Anisotropic Rabi model: seventh level of a sector

A doublet (σz = ±1, σ₊ = σ₋† = |↑⟩⟨↓|) couples to an untruncated oscillator a. In units of a's quantum,
H = a†a + 0.1σz + 0.6(aσ₊ + a†σ₋) + 1.5(a†σ₊ + aσ₋).
Enclose the seventh-lowest eigenvalue E among the states that H connects to |0,↑⟩ (no quanta).

Bounds are rounded outwards (lower ones down, upper ones up). Gaps come from the printed numbers.

aσ₋ annihilates |0,↑⟩, and a†σ₋ and a†σ₊ alternately generate |0,↑⟩, |1,↓⟩, |2,↑⟩, |3,↓⟩, |4,↑⟩, …. In this chain d(n) = ⟨n|H|n⟩ and β(n) = ⟨n−1|H|n⟩², counting sites from 0.
|2j,↑⟩: d(2j) = 2j + 0.1, β(2j) = 2.25(2j).
|2j+1,↓⟩: d(2j+1) = (2j+1) − 0.1 = 2j + 0.9, β(2j+1) = 0.36(2j+1).
Thus d = 0.1, 0.9, 2.1, 2.9, 4.1, 4.9, 6.1, 6.9, … and β = 0, 0.36, 4.5, 1.08, 9, 1.8, 13.5, 2.52, ….

For any weight q > 0, a link can lower the energy by at most qψ(n)² + (β/q)ψ(n−1)², by a completed square. So H ≥ diag R, with R(n) = d(n) − q(n) − β(n+1)/q(n+1) and q(0) = 0. For the tail, q(2j) = 0.5(2j) and q(2j+1) = 0.3(2j+1) give
R(2j) = 2j + 0.1 − 0.5(2j) − 1.2 = j − 1.1,
R(2j+1) = 2j + 0.9 − 0.3(2j+1) − 4.5 = 1.4j − 3.9.
Beyond site 16, R(n) ≥ R(17) = 7.3 ≥ x = 4.405, so there the pivots of H − x, eliminated inwards by p(n) = d(n) − x − β(n+1)/p(n+1), are at least q(n). From q(17) = 5.1, rounding down:
p(16): 11.695 − 6.12/5.1 → 10.495
p(15): 10.495 − 36/10.495 → 7.064
p(14): 9.695 − 5.4/7.064 → 8.93
p(13): 8.495 − 31.5/8.93 → 4.967
p(12): 7.695 − 4.68/4.967 → 6.752
p(11): 6.495 − 27/6.752 → 2.496
p(10): 5.695 − 3.96/2.496 → 4.108
p(9): 4.495 − 22.5/4.108 → −0.983
p(8): 3.695 + 3.24/0.983 → 6.991
p(7): 2.495 − 18/6.991 → −0.08
p(6): 1.695 + 2.52/0.08 → 33.195
p(5): 0.495 − 13.5/33.195 → 0.088
p(4): −0.305 − 1.8/0.088 → −20.76
p(3): −1.505 + 9/20.76 → −1.072
p(2): −2.305 + 1.08/1.072 → −1.298
p(1): −3.505 + 4.5/1.298 → −0.039
p(0): −4.305 + 0.36/0.039 → 4.925
With six negative pivots, Sylvester's law of inertia allows at most six levels below x, so E ≥ 4.405.

Cutting the chain after site 16 can only raise each level (Ritz). At x = 4.407, rounding up:
p(16): 11.693 → 11.693
p(15): 10.493 − 36/11.693 → 7.415
p(14): 9.693 − 5.4/7.415 → 8.965
p(13): 8.493 − 31.5/8.965 → 4.98
p(12): 7.693 − 4.68/4.98 → 6.754
p(11): 6.493 − 27/6.754 → 2.496
p(10): 5.693 − 3.96/2.496 → 4.107
p(9): 4.493 − 22.5/4.107 → −0.985
p(8): 3.693 + 3.24/0.985 → 6.983
p(7): 2.493 − 18/6.983 → −0.084
p(6): 1.693 + 2.52/0.084 → 31.693
p(5): 0.493 − 13.5/31.693 → 0.068
p(4): −0.307 − 1.8/0.068 → −26.777
p(3): −1.507 + 9/26.777 → −1.17
p(2): −2.307 + 1.08/1.17 → −1.383
p(1): −3.507 + 4.5/1.383 → −0.253
p(0): −4.307 + 0.36/0.253 → −2.884
Seven are negative, so E < 4.407.

Likewise, with more digits and enough sites to converge, for levels 1 to 8:
level | uncoupled | lower | upper
1 | 0.1 | −1.0880 | −1.0879
2 | 0.9 | −0.0148 | −0.0147
3 | 2.1 | 0.4280 | 0.4281
4 | 2.9 | 1.4996 | 1.4997
5 | 4.1 | 2.9009 | 2.9010
6 | 4.9 | 3.7896 | 3.7897
7 | 6.1 | 4.4057 | 4.4058
8 | 6.9 | 5.9295 | 5.9296
Levels 2 and 3 stay at least 0.442 apart.

Levels 6 to 8 have the mean spacing D ≈ 1.07. Each row is a separate certificate, whose pivots keep more digits than the worked ones.
last site kept | lower (pivots) | upper (chain cut there) | gap/D | time
6 | 0.30 (tail) | 9.43 | 8.5 | 4 ms
8 | 1.70 (tail) | 6.66 | 4.6 | 3 ms
10 | 3.10 (tail) | 4.99 | 1.8 | 4 ms
13 | 4.382 | 4.441 | 0.055 | 4 ms
17 | 4.405698 | 4.405759 | 5.7e-5 | 5 ms
20 | 4.405724000 | 4.405724045 | 4.2e-8 | 5 ms
(tail): set by the least R further out.

The uncertified eigenvector's largest weights are 26% on |10,↑⟩, 19% on |9,↓⟩ and 16% on |11,↓⟩, with ⟨a†a⟩ ≈ 9.37 and ⟨σz⟩ ≈ −0.147.